Delsarte–Yudin and Cohn–Woo three-point bounds for 25 axes on ℝP³ with the long-range repulsion −√r

N = 25 undirected axes in ℝ⁴ act as classical particles. Two at an angle θ have the distance r = sin θ. (As unit quaternions they are orientations of a rigid body, and θ is half the rotation angle.) The energy E sums −√r over all 300 pairs, and E₀ is its minimum.

Bounds are rounded outwards (lower ones down, upper ones up). The percentages that pairs and triples leave or close come from the printed bounds.

With t = cos²θ, a pair has f(t) = −(1 − t)^(1/4). The zonal polynomials of ℝP³ are P₁ = (4t − 1)/3, P₂ = (16t² − 12t + 1)/5, P₃ = (64t³ − 80t² + 24t − 1)/7, P₄ = (256t⁴ − 448t³ + 240t² − 40t + 1)/9, … By the addition theorem, each structure factor S_k = 1 + (2/25) Σ_pairs P_k(t) is a sum of squares. For h = Σ c_k P_k,
E = 312.5 c₀ − 12.5 h(1) + Σ_pairs (f − h) + 12.5 Σ_(k≥1) c_k S_k,
so E₀ ≥ 312.5 c₀ − 12.5 h(1) if h ≤ f and c₁, c₂, … ≥ 0.

Where should h touch f? The uniform moments are ⟨t^j⟩ = 1/4, 1/8, 5/64, 7/128, … If S₁ to S_m vanished, a particle's 24 partners would have Σ t^j = 25⟨t^j⟩ − 1 = 21/4, 17/8, 61/64, 47/128, … up to j = m. Rule m, the Gauss or Radau quadrature for these sums, puts w partners at each root t of a polynomial. As f's derivatives are nonnegative, its Hermite interpolant there is an h ≤ f. Each has c_k ≥ 0, and proves E₀ ≥ 12.5 Σ w f. The last column is the rule's own 1 + Σ w P_(m+1)(t), which no real configuration can make negative. All entries are calculated from the unrounded t and w.
m | polynomial | t (w) | f(t) | lower bound | S_(m+1)
1 | 32t − 7 | 7/32 (24) | −0.9402 | −282.05 | −3.1
2 | t(42t − 17) | 0 (11.03), 0.405 (12.97) | −1.000, −0.8784 | −280.279 | −0.85
3 | 48t² − 24t + 1 | 0.046 (13.84), 0.454 (10.16) | −0.9883, −0.8596 | −280.1396 | 1.9
At m = 4, the rule has a root outside (0, 1). Rule 3 has S₅ = 2.3, S₆ = −1.1, S₇ = 1.9, S₈ = 1.1, S₉ = 1.4. Imposing S_k ≥ 0 up to k = 16 gives −280.1334.

For an explicit h of degree 3, round the nodes to 0.05, 0.05, 0.45, 0.45 (doubled where h is tangent). Calculated unrounded and shown to 6 decimals, f's divided differences are
order 0: −0.987259, −0.987259, −0.861174, −0.861174
order 1: 0.259805, 0.315213, 0.391443
order 2: 0.138519, 0.190575
order 3: 0.130139
h = −0.987259 + 0.259805(t − 0.05) + 0.138519(t − 0.05)² + 0.130139(t − 0.05)²(t − 0.45)
= −1.000049 + 0.252135t + 0.066942t² + 0.130139t³
= −0.91848 + 0.281659 P₁ + 0.071755 P₂ + 0.014234 P₃.
Here f − h = (t − 0.05)²(t − 0.45)² f⁽⁴⁾(ξ)/24 ≥ 0, h(1) = −0.550832 and E₀ ≥ −280.140.

Could real particles follow rule 3? Call its shells A, B. The polynomials ℓ_a = Σ ℓ_ak P_k that are 1 on shell a and 0 on the others are 0.5 − 1.8371 P₁, 0.5 + 1.8371 P₁. Sums of their products would be uniform averages, so a pair in shell c, at t, would carry 25 Σ ℓ_ak ℓ_bk P_k(t)/n_k − ℓ_a(1)δ_bc − ℓ_b(1)δ_ac triangles with the other sides a and b, where n_k = 1, 9 counts harmonics. The table uses the unrounded t and ℓ.
ab on c | Gram determinant (best signs) | count
AA on A | 0.882 | 6.373
AB on A | 0.516 | 6.464
BB on A | 0.24 | 3.698
AA on B | 0.516 | 8.802
AB on B | 0.24 | 5.036
BB on B | 0.25 | 4.127
The counts aren't all integers.

For three distinct particles x, y, z let u = x·y, v = x·z, p = y·z − uv and q = (1 − u²)(1 − v²). The zonal polynomials of the azimuths about x become Q₀ = 1, Q₁ = p, Q₂ = (3p² − q)/2, Q₃ = (5p³ − 3pq)/2, Q₄ = (35p⁴ − 30p²q + 3q²)/8, Q₅ = (63p⁵ − 70p³q + 15pq²)/8, … Averaged over triples, for i, j of the parity of k, M_k[i, j] = 23⟨u^i v^j Q_k⟩ + ⟨u^(i+j) (1 − u²)^k⟩ is positive semidefinite, by the same addition theorem, and the Gram determinant requires q ≥ p². A semidefinite program adds this up to total degree D, and interval arithmetic verifies its bound.
D | moments | nearest shells t (w) with w > 0.06, uncertified | lower bound | seconds
12 | 33 | 0 (5.6), 0.09 (8.8), 0.46 (9.6) | no gain | 0.4
16 | 63 | 6×10⁻⁵ (4.8), 0.06 (7), 0.16 (2.6), 0.45 (7.9), 0.51 (1.6) | −280.1302 | 0.5
20 | 107 | 0.0007 (5.9), 0.04 (2.8), 0.13 (5.9), 0.37 (1), 0.47 (8.4) | −280.1274 | 3.4
24 | 168 | 0.01 (7.7), 0.12 (6.5), 0.26 (0.8), 0.47 (9) | −280.1270 | 21

The best of 1000 numerical descents has, numerically, 16 kinds of site, with t from 8×10⁻⁶ to 0.554. Its verified energy gives −280.1270 ≤ E₀ ≤ −280.1167. Random positions average −274.594, so the correlation energy (the amount that the upper bound saves) is 5.523. Pairs alone leave 0.30% of the correlation energy. Triples close 0% of that at D = 12, 19.2% at D = 16, 35.9% at D = 20 and 38.3% at D = 24, leaving 0.19%.

At D = 20 the gain over pairs (uncertified) falls to 66% without M₁, 64% without M₂, 59% without M₃, 88% without M₄ and 88% without M₅. It stays above 95% without any one of q ≥ p² and M₀. These tests don't cover the other constraints. At D = 24, S₁ to S₇ are 0, 0, 0.0034, 2.1, 1.4, 0.42, 0.33 in the relaxed optimum (where 0 means under 10⁻⁴) and 3.7×10⁻⁶, 0.00036, 0.0080, 2.2, 1.1, 0.49, 0.84 in the trial. On the trial, the certificate's slack comes from M₆ (24%), penalized triangles (21%), M₃ (17%), M₄ (14%), M₅ (11%) and smaller terms (13%). No pair's slack can exceed the gap, so interval bounds on it show that a ground state has every r ≥ 0.35.